FH₅¹³⁺ as a pentagonal pyramid: a two-sided bound from Temple's inequality, with the next level bounded by Sturmians

An electron moves around these fixed nuclei, with positions (x, y, z) in bohr:
  1: charge 9 at (0, 0, 0.001)
  2: charge 1 at (0.34, 0, −0.219)
  3: charge 1 at (0.105, 0.324, −0.219)
  4: charge 1 at (−0.275, 0.2, −0.219)
  5: charge 1 at (−0.275, −0.2, −0.219)
  6: charge 1 at (0.105, −0.324, −0.219)
E is the ground-state energy. In atomic units, without the constant repulsion between the nuclei, H = −∇²/2 + V, where V is the sum over the nuclei of −(charge)/(distance from the nucleus). Write Δ for ∇².
A variational calculation with many Gaussians gives E ≈ −52.89 (computed). It guides the search, but the proof does not rely on it. The task is to bound E from both sides, without a basis set. Proved bounds are rounded outwards at each step, and the window comes from the printed bounds.

Let E₁ be the next level among states that are even in y, as the lowest one is. On these states (H − E)(H − E₁) ≥ 0, as no level lies between. For a trial state with mean ⟨H⟩ < E₁ and variance σ² = ⟨H²⟩ − ⟨H⟩², that gives
  ⟨H⟩ − σ²/(E₁ − ⟨H⟩) ≤ E ≤ ⟨H⟩ (Temple's inequality).
E₁ may be replaced by a proved lower bound that is still above ⟨H⟩, but not by a variational estimate, which is too high. So first bound E₁ from below.

Let T = (k² − ∇²)/2. By the Birman–Schwinger principle, H has as many levels below −k²/2 as −kT⁻¹V has eigenvalues above k. For one nucleus of charge Z, that operator's eigenvalues are Z/n, and its eigenfunctions are the Sturmians of shell n, which are hydrogen-like orbitals that all have the exponent k. Keep the shells n ≤ N on each nucleus, and raise its other eigenvalues to Z/(N + 1). In the inner product ⟨f|T|g⟩, that gives
  −kT⁻¹V ≤ C + F,
where the number C is the sum of Z/(N + 1) over the nuclei, and F is the sum of Z(1/n − 1/(N + 1)) times the projection on each shell that is kept. F has finite rank, so its eigenvalues are those of a small matrix of the Sturmians' overlaps. These are polynomials times exponentials, such as (1 + kR) exp(−kR) for two 1s Sturmians a distance R apart. If C plus F's second largest eigenvalue on these states is at most k, then E₁ ≥ −k²/2. Each step tries one more shell on each group of nuclei, up to N = 3, and keeps the best if it gains enough. Here are the smallest such k, rounded up, as shells are added, where N is listed for the groups of nuclei {1} and {2, 3, 4, 5, 6}:
  N | size of the matrix | C | k | F's two largest eigenvalues | −k²/2, rounded down
  1, 1 | 4 | 7.000 | 7.64 | 4.600, 0.633 | −30
  2, 1 | 7 | 5.500 | 7.4 | 6.114, 1.896 | −28
  1, 2 | 15 | 6.167 | 7.1 | 4.950, 0.929 | −26 (kept)
One more step, not shown, raises the bound by less than 5% of its distance from the computed E, so it is not kept. At k = 7.1, the condition was verified in interval arithmetic, which proves E₁ ≥ −26.

Terms that are alike share a coefficient, and are written as sums:
  Σ is over all the nuclei
  Σ_A is over nucleus 1
  Σ_B is over nuclei 2, 3, 4, 5 and 6
  Σ_K is over the pairs (1, 2), (1, 3), (1, 4), (1, 5) and (1, 6), 0.40 apart
  Σ_L is over the pairs (2, 3), (2, 6), (3, 4), (4, 5) and (5, 6), 0.40 apart
Inside a sum, a is the electron's distance from the first nucleus and b from the second. So |∇a| = 1 and Δa = 2/a, and c = ∇a·∇b is the cosine of the angle between the directions to the two nuclei. Also r² = x² + y² + z².

Now take ψ = P, with P a combination of Slater-like functions, so that Hψ = VP − ΔP/2. The variance is the mean square of Hψ/ψ − ⟨H⟩, the deviation of the local energy. The tables of regions show where that is large, but do not steer the search. Each round scans a fixed list of functions, with exponents and constants sized from the variational calculation, skipping any that are nearly combinations of those in use. Of the candidates that do not raise ⟨H⟩ too far, it keeps the one that gives the least σ². The others shown are sampled afterwards, favouring a low σ² or ⟨H⟩ but leaving out near-ties with the one kept. These rounds are only computed, and the last state is then treated rigorously.

Using the computed E, draw an exponent at random near 0.9√(−2E), and round it. Start with equal orbitals on all the nuclei, P = Σ(exp(−9a)).
Then ⟨H⟩ ≈ −26.233 and σ² ≈ 2800. Temple's correction is about 2800/0.23 ≈ 12000.

Round 1. The variance comes from these regions:
  region | probability | share of σ² | mean deviation there
  within 0.1 of nucleus 1 | 4% | 4% | −50
  within 0.1 of nucleus 2, 3, 4, 5 or 6 | 16% | 83% | 80
  in between | 73% | 12% | −13
  over 0.3 from every nucleus | 7% | 1% | −18
Some of the candidates have these Laplacians:
  f = Σ_K(exp(−9a)/(0.5 + b)), Δf = Σ_K((−18/(a(0.5 + b)) + 81/(0.5 + b) − 2/(b(0.5 + b)²) + 18c/(0.5 + b)² + 2/(0.5 + b)³) exp(−9a)).
  f = Σ_B(exp(−9a)), Δf = Σ_B((81 − 18/a) exp(−9a)).
  f = Σ_A(a² exp(−15a)), Δf = Σ_A((6 − 90a + 225a²) exp(−15a)).
  f = Σ_K(exp(−9a)/(0.2 + b)), Δf = Σ_K((−18/(a(0.2 + b)) + 81/(0.2 + b) − 2/(b(0.2 + b)²) + 18c/(0.2 + b)² + 2/(0.2 + b)³) exp(−9a)).
  f = Σ_A(exp(−15a)), Δf = Σ_A((225 − 30/a) exp(−15a)).
  f = Σ_L((a − b) exp(−9a) + (b − a) exp(−9b)), Δf = Σ_L((2/a − 2/b − 36 + 18b/a + 81a − 81b + 18c) exp(−9a) + (−2/a + 2/b − 36 + 18a/b − 81a + 81b + 18c) exp(−9b)).
With the coefficients that minimize σ² for each of the 86 candidates, the results include:
  function | its coefficient | ⟨H⟩ | σ²
  Σ_K(exp(−9a)/(0.5 + b)) | 54 | −52.844 | 4.28
  Σ_B(exp(−9a)) | −1.0 | −52.814 | 3.19
  Σ_A(a² exp(−15a)) | 440 | −38.252 | 1640
  Σ_K(exp(−9a)/(0.2 + b)) | −120 | −52.722 | 14.3
  Σ_A(exp(−15a)) | 1.5 | −32.201 | 2660
  Σ_L((a − b) exp(−9a) + (b − a) exp(−9b)) | 1.0 | −40.637 | 394
Keep Σ_B(exp(−9a)). Rounded, P = Σ(exp(−9a)) − 0.996 Σ_B(exp(−9a)).
Then ⟨H⟩ ≈ −52.81 and σ² ≈ 3.2. Temple's correction is about 3.2/27 ≈ 0.12.

Round 2. The variance comes from these regions:
  region | probability | share of σ² | mean deviation there
  within 0.1 of nucleus 1 | 27% | 4% | −0.2
  within 0.1 of nucleus 2, 3, 4, 5 or 6 | under 0.5% | 3% | −3.2
  in between | 68% | 72% | −0.2
  over 0.3 from every nucleus | 5% | 21% | 3.6
Some of the candidates have these Laplacians:
  f = Σ_A(a exp(−30a)), Δf = Σ_A((2/a − 120 + 900a) exp(−30a)).
  f = Σ_A(a² exp(−9a)), Δf = Σ_A((6 − 54a + 81a²) exp(−9a)).
  f = Σ_L(exp(−7.2a − 1.8b) + exp(−1.8a − 7.2b)), Δf = Σ_L((−14.4/a − 3.6/b + 3.24(17 + 8c)) exp(−7.2a − 1.8b) + (−3.6/a − 14.4/b + 3.24(17 + 8c)) exp(−1.8a − 7.2b)).
  f = Σ_L(exp(−4.5a − 4.5b)/(a + b)), Δf = Σ_L((−9/(a(a + b)) − 9/(b(a + b)) + 40.5(1 + c)/(a + b) − 2/(a(a + b)²) − 2/(b(a + b)²) + 18(1 + c)/(a + b)² + 4(1 + c)/(a + b)³) exp(−4.5a − 4.5b)).
With the coefficients that minimize σ² for each of the 84 candidates, the results include:
  function | its coefficient | ⟨H⟩ | σ²
  Σ_A(a exp(−30a)) | no gain (meaning under about 1%)
  Σ_K(exp(−9a)/(0.5 + b)) | 0.15 | −52.873 | 0.859
  Σ_A(a² exp(−9a)) | −0.25 | −52.820 | 3.00
  Σ_L(exp(−7.2a − 1.8b) + exp(−1.8a − 7.2b)) | 0.0077 | −52.820 | 3.01
  Σ_L(exp(−4.5a − 4.5b)/(a + b)) | 0.0071 | −52.823 | 2.91
Keep Σ_K(exp(−9a)/(0.5 + b)). Rounded, P = Σ(exp(−9a)) − 0.993 Σ_B(exp(−9a)) + 0.15 Σ_K(exp(−9a)/(0.5 + b)).
Then ⟨H⟩ ≈ −52.873 and σ² ≈ 0.86. Temple's correction is about 0.86/27 ≈ 0.032.
One more round finds a smaller σ², but it is below the search's preset floor on σ², so that state is not kept, and the search stops.

For the last state kept, integration with interval arithmetic on boxes, with separate bounds at the nuclei and far away, gives −52.8761 ≤ ⟨H⟩ ≤ −52.8709 and σ² ≤ 0.869. Temple's correction is at most 0.869/26.8 ≤ 0.0325, which proves −52.9086 ≤ E ≤ −52.8709, a window of 0.038.